Which solvable potential comes closest to the smeared Cornell potential for bottom–charm mesons?

In the continuum in three dimensions, H = −0.4∇² + V(r), in GeV and GeV⁻¹, for a reduced mass of 1.25, with V(r) = −0.6 erf(2r)/r + 0.18r. With n radial nodes, bound the levels (n = 0, ℓ = 3), (n = 1, ℓ = 2), (n = 0, ℓ = 4) and (n = 3, ℓ = 0) by pointwise comparison with solvable potentials. Errors, in brackets, are relative to the kinetic energy.

Bounds are rounded outwards (lower ones down, upper ones up). Errors and the gap come from the printed numbers.

Let U be V plus the centrifugal term. If U − W ≥ c everywhere, min–max puts each level above c plus W's level, and U − W ≤ c puts it below. Each c is proved in interval arithmetic, for rounded parameters. Only some of the forms tried are listed. On each side the last is the best, leaving aside any that barely improves on a simpler one. Errors are measured from the middle of the node count's interval.

For n = 0, ℓ = 3, U = −0.6 erf(2r)/r + 0.18r + 4.8/r², and a validated node count gives 1.03484 < E < 1.03485, with a kinetic energy near 0.450.
- The Coulomb form, W = 0.4[s(s − 1)/r² − b/r], has the level 0.4[−b²/(2n + 2s)²]. With s = 4 and b = 8.31: W = 4.8/r² − 3.324/r and U − W ≥ 1.4004, tightest at r ≈ 3.9. Adding 0.4[−(8.31/8)²] ≈ −0.4316 gives E ≥ 0.968 (15%).
- The Pöschl–Teller form, W = 0.4[α²s(s − 1)/sinh²(αr) − α²b(b + 1) sech²(αr)], has the level 0.4[−α²(b − s − 2n)²] if b > s + 2n. With α = 0.15, s = 3.63 and b = 13: W = 0.0859221/sinh²(0.15r) − 1.638 sech²(0.15r) and U − W ≥ 1.82208, tightest at r ≈ 2.6 and 4.9. Adding 0.4[−(0.15·9.37)²] ≈ −0.79017 gives E ≥ 1.0319 (0.65%).
- From below, the search found no gain from moving s away from 4 in the Coulomb form.
- The oscillator form, W = 0.4[s(s − 1)/r² + b²r²], has the level 0.4[b(4n + 2s + 1)]. With s = 4 and b = 0.251: W = 4.8/r² + 0.0252004r² and U − W ≤ 0.1687, tightest at r ≈ 4.2. Adding 0.4[0.251·9] ≈ 0.9036 gives E ≤ 1.073 (8.5%).
- The trigonometric Rosen–Morse form, W = 0.4[s(s − 1)α²/sin²(αr) − bα cot(αr)], has the level 0.4[−b²/(2n + 2s)² + α²(n + s)²] inside a wall at π/α. With α = 0.24, s = 4.86 and b = 8.25: W = 0.432221184/sin²(0.24r) − 0.792 cot(0.24r) and U − W ≤ 0.78248, tightest at r ≈ 2.9 and 5.2. Adding 0.4[1.1664² − (8.25/9.72)²] ≈ 0.25603 gives E ≤ 1.0386 (0.83%).
- From above, the search found no gain from moving s away from 4 in the oscillator form.
The gap is 1.5%. This is how far the two best curves lie from U:
r | 2.1 | 3 | 4.1 | 5.2 | 6.5
probability inside r | 2% | 15% | 52% | 84% | 98%
Pöschl–Teller, below | 0.00644 | 0.00090 | 0.00130 | 0.00046 | 0.01719
trigonometric Rosen–Morse, above | 0.01895 | 0.00023 | 0.00197 | 0.00001 | 0.01490

For n = 1, ℓ = 2, U = −0.6 erf(2r)/r + 0.18r + 2.4/r², and a validated node count gives 1.16485 < E < 1.16486, with a kinetic energy near 0.497.
- Coulomb, with s = 3 and b = 8.31: W = 2.4/r² − 3.324/r and U − W ≥ 1.4004, tightest at r ≈ 3.9. Adding 0.4[−(8.31/8)²] ≈ −0.4316 gives E ≥ 0.968 (40%).
- Pöschl–Teller, with α = 0.15, s = 2.6 and b = 13.5: W = 0.03744/sinh²(0.15r) − 1.76175 sech²(0.15r) and U − W ≥ 1.86826, tightest at r ≈ 1.9 and 5.7. Adding 0.4[−(0.15·8.9)²] ≈ −0.71289 gives E ≥ 1.1553 (1.9%).
- Oscillator, with s = 3 and b = 0.229: W = 2.4/r² + 0.0209764r² and U − W ≤ 0.256, tightest at r ≈ 4.9. Adding 0.4[0.229·11] ≈ 1.0076 gives E ≤ 1.264 (20%).
- Trigonometric Rosen–Morse, with α = 0.25, s = 3.84 and b = 7.38: W = 0.27264/sin²(0.25r) − 0.738 cot(0.25r) and U − W ≤ 0.8254, tightest at r ≈ 2.1 and 6.0. Adding 0.4[1.21² − (7.38/9.68)²] ≈ 0.3531 gives E ≤ 1.179 (2.8%).

For n = 0, ℓ = 4, U = −0.6 erf(2r)/r + 0.18r + 8/r², and a validated node count gives 1.23191 < E < 1.23192, with a kinetic energy near 0.499.
- Coulomb, with s = 5 and b = 10.9: W = 8/r² − 4.36/r and U − W ≥ 1.6453, tightest at r ≈ 4.6. Adding 0.4[−(10.9/10)²] ≈ −0.4752 gives E ≥ 1.170 (12%).
- Pöschl–Teller, with α = 0.11, s = 4.49 and b = 20.5: W = 0.075843284/sinh²(0.11r) − 2.13323 sech²(0.11r) and U − W ≥ 2.47028, tightest at r ≈ 3.6. Adding 0.4[−(0.11·16.01)²] ≈ −1.24059 gives E ≥ 1.2296 (0.46%).
- Oscillator, with s = 5 and b = 0.228: W = 8/r² + 0.0207936r² and U − W ≤ 0.2604, tightest at r ≈ 4.9. Adding 0.4[0.228·11] ≈ 1.0032 gives E ≤ 1.264 (6.4%).
- Trigonometric Rosen–Morse, with α = 0.21, s = 6.04 and b = 10.5: W = 0.536989824/sin²(0.21r) − 0.882 cot(0.21r) and U − W ≤ 0.89333, tightest at r ≈ 3.4 and 5.8. Adding 0.4[1.2684² − (10.5/12.08)²] ≈ 0.34133 gives E ≤ 1.2347 (0.56%).

For n = 3, ℓ = 0, U = −0.6 erf(2r)/r + 0.18r, and a validated node count gives 1.4196 < E < 1.4197, with a kinetic energy near 0.581.
- Pöschl–Teller, with α = 0.21, s = 0.78 and b = 10.9: W = −0.003027024/sinh²(0.21r) − 2.2880844 sech²(0.21r) and U − W ≥ 1.6046, tightest at r ≈ 0.50 and 6.5. Adding 0.4[−(0.21·4.12)²] ≈ −0.2994 gives E ≥ 1.305 (20%).
- Oscillator, with s = 1 and b = 0.2: W = 0.016r² and U − W ≤ 0.4043, tightest at r ≈ 6.1. Adding 0.4[0.2·15] ≈ 1.2000 gives E ≤ 1.605 (32%).
- Trigonometric Rosen–Morse, with α = 0.28, s = 1.78 and b = 4.82: W = 0.043540224/sin²(0.28r) − 0.53984 cot(0.28r) and U − W ≤ 0.9022, tightest at r ≈ 0.85 and 7.1. Adding 0.4[1.3384² − (4.82/9.56)²] ≈ 0.61485 gives E ≤ 1.518 (17%).

By these comparisons, the step from (n = 0, ℓ = 3) up to (n = 1, ℓ = 2) is between 0.116 and 0.148, which proves their order.